Order of two Bloch levels at k = (1, 0, 0) in a base-centred orthorhombic lattice with space group Ccc2

A particle in the infinite continuum has H = −∇² + V, with

V = 1.5 C₁ + 1.5 C₂ − 0.4 C₃
C₁ = cos x cos y
C₂ = sin x sin y sin z
C₃ = sin 2z

The coordinates are the phases bᵢ·r of the conventional cell's reciprocal basis, so ∇² = ∂x² + 1.5∂y² + 2∂z², with energies in units of ħ²b₁²/2m. Reciprocal vectors G = (h, j, l) have integer entries with h + j even, and |G|² = h² + 1.5j² + 2l².

At Bloch vector k = (1, 0, 0), sector A is even under (x, y, z) → (−x, y, z + π) and (−x, −y, z). Sector B is even under (x, −y, z + π), and odd under (−x, y, z + π). Bound their lowest levels, E_A and E_B, and Δ = E_B − E_A.

Bounds are rounded outwards (lower ones down, upper ones up). Percentages, and bounds on Δ for this V, come from the printed numbers.

Term by term V ≥ −(1.5×1 + 1.5×1 + 0.4×1) = −3.4, and subdividing the cell proves V ≥ v = −1.91.

Sector A has symmetrized waves of kinetic energy 1, 1.5, 5.5, …, of which eight are needed.

function | kinetic energy t | mean square
f₁ = cos x | 1 | 1/2
f₂ = cos y | 1.5 | 1/2
f₃ = cos 2x cos y | 5.5 | 1/4
f₄ = cos x cos 2y | 7 | 1/4
f₅ = sin 2x sin y sin z | 7.5 | 1/8
f₆ = sin x sin 2y sin z | 9 | 1/8
f₇ = cos x sin 2z | 9 | 1/4
f₈ = cos y sin 2z | 9.5 | 1/4

C₁f₁ = (1/2) f₂ + (1/2) f₃
C₂f₁ = (1/2) f₅
C₃f₁ = f₇
Vf₁ = 0.75 f₂ + 0.75 f₃ + 0.75 f₅ − 0.4 f₇
C₁f₂ = (1/2) f₁ + (1/2) f₄
C₂f₂ = (1/2) f₆
C₃f₂ = f₈
Vf₂ = 0.75 f₁ + 0.75 f₄ + 0.75 f₆ − 0.4 f₈

So f₁ has energy θ = 1, and squared couplings (after normalization) w₂ = 0.75² = 0.5625, w₃ = 0.75²/2 = 0.28125, w₅ = 0.75²/4 = 0.140625 and w₇ = 0.4²/2 = 0.08. Orthogonal to f₁ and f₂, H ≥ t + v ≥ 5.5 − 1.91 = 3.59. So E = 0.34 is a lower bound if the Schur complement of H − E on f₁ and f₂ is nonnegative. Each other function lowers that by at most the product of its couplings over t + v − E, which leaves 1/2 × [[a, b], [b, c]], with
a = 0.66 − 0.28125/3.25 − 0.140625/5.25 − 0.08/6.75 ≥ 0.534
c = 1.16 − 0.28125/4.75 − 0.140625/6.75 − 0.08/7.25 ≥ 1.068
b = 0.75
As a > 0 and ac ≥ b², E_A ≥ 0.34. From above, f₁ + u f₂ has energy (1 + 1.5 u + 1.5 u²)/(1 + u²), and u = −0.72 gives E_A ≤ 0.46.

Sector B starts at t = 1, 3.5, 3.5, …, of which eleven are needed.

function | t | mean square
g₁ = sin x | 1 | 1/2
g₂ = sin y sin z | 3.5 | 1/4
g₃ = sin y cos z | 3.5 | 1/4
g₄ = sin 2x cos y | 5.5 | 1/4
g₅ = sin x cos 2y | 7 | 1/4
g₆ = cos 2x sin y sin z | 7.5 | 1/8
g₇ = cos x sin 2y sin z | 9 | 1/8
g₈ = sin x sin 2z | 9 | 1/4
g₉ = sin x cos 2z | 9 | 1/4
g₁₀ = sin x cos 2y cos 2z | 15 | 1/8
g₁₁ = sin y cos 3z | 19.5 | 1/4

C₁g₁ = (1/2) g₄
C₂g₁ = (1/2) g₂ − (1/2) g₆
C₃g₁ = g₈
Vg₁ = 0.75 g₂ + 0.75 g₄ − 0.75 g₆ − 0.4 g₈
C₁g₂ = (1/2) g₇
C₂g₂ = (1/4) g₁ − (1/4) g₅ − (1/4) g₉ + (1/4) g₁₀
C₃g₂ = (1/2) g₃ − (1/2) g₁₁
Vg₂ = 0.375 g₁ − 0.2 g₃ − 0.375 g₅ + 0.75 g₇ − 0.375 g₉ + 0.375 g₁₀ + 0.2 g₁₁

Here θ = 1, and w₂ = 0.75²/2 = 0.28125, w₄ = 0.75²/2 = 0.28125, w₆ = 0.75²/4 = 0.140625 and w₈ = 0.4²/2 = 0.08. Keeping g₁ and g₂, with E = 0.75 below 3.5 − 1.91:
a = 0.25 − 0.28125/2.84 − 0.140625/4.84 − 0.08/6.34 ≥ 0.1092
c = 1.375 − 0.02/0.84 − 0.0703125/4.34 − 0.2109375/6.34 − (9/256)/12.34 − 0.02/16.84 ≥ 1.2976
b = 0.375
As a > 0 and ac ≥ b², E_B ≥ 0.75. From above, g₁ + u g₂ has energy (1 + 0.75 u + 1.75 u²)/(1 + 0.5 u²), and u = −0.29 gives E_B ≤ 0.893.

So far 0.29 ≤ Δ ≤ 0.553, which already puts A lower. Now let P project on a sector's n functions of least kinetic energy, listed above or not. Ritz's upper bound ignores the rest. Schur's lower bound keeps the couplings to them, but lowers V to −1.91 among them. Aronszajn's lowers W = V + 1.91 ≥ 0 to WP(PWP)⁻¹PW, and also bounds the second level, which Temple's inequality needs.

sector | n | Ritz (upper) | Schur | Aronszajn | Temple | (upper − best lower)/splitting | time
A | 1 | 1.00 | −0.76 | −0.50 | −4.21 | 355% | 5 ms
A | 3 | 0.423 | 0.363 | 0.367 | 0.205 | 13% | 4 ms
A | 11 | 0.3822 | 0.3768 | 0.3772 | 0.3561 | 1.2% | 5 ms
A | 25 | 0.377964 | 0.377910 | 0.377911 | 0.377309 | 0.013% | 6 ms
A | 60 | 0.37791584 | 0.37791519 | 0.37791520 | 0.37790279 | 0.00015% | 11 ms
B | 1 | 1.00 | 0.58 | 0.64 | −0.33 | 85% | 4 ms
B | 3 | 0.90 | 0.75 | 0.76 | 0.67 | 33% | 4 ms
B | 7 | 0.814 | 0.796 | 0.796 | 0.766 | 4.3% | 5 ms
B | 17 | 0.80023 | 0.79983 | 0.79983 | 0.79767 | 0.095% | 5 ms
B | 39 | 0.7998764 | 0.7998726 | 0.7998727 | 0.7998339 | 0.00088% | 8 ms

Hence 0.42195686 ≤ Δ ≤ 0.42196120, and A is lower. Among all the levels at this k (uncertified), E_A is band 1 and E_B is band 2.

First-order perturbation theory gives Δ = 0, missing the splitting. Second order gives 1 − 0.5625/0.5 − 0.28125/4.5 − 0.140625/6.5 − 0.08/8 ≈ −0.2191 for A, which is provably too low, by about 141% of |Δ|. For B it gives 1 − 0.28125/2.5 − 0.28125/4.5 − 0.140625/6.5 − 0.08/8 ≈ 0.7934, which is provably too low, by about 1.5% of |Δ|.

By Hellmann–Feynman, ⟨C⟩ is a level's slope in that term's amplitude. Every term has mean 0 in f₁ and g₁. The means in the converged states are uncertified, and the last column is proved.

term | mean in state A | in state B | Δ without the term
C₁ | −0.54 | −0.08 | [−0.110, −0.109]
C₂ | −0.02 | −0.17 | [0.532, 0.533]
C₃ | 0.05 | 0.05 | [0.422, 0.423]

Removing C₁ reverses the order.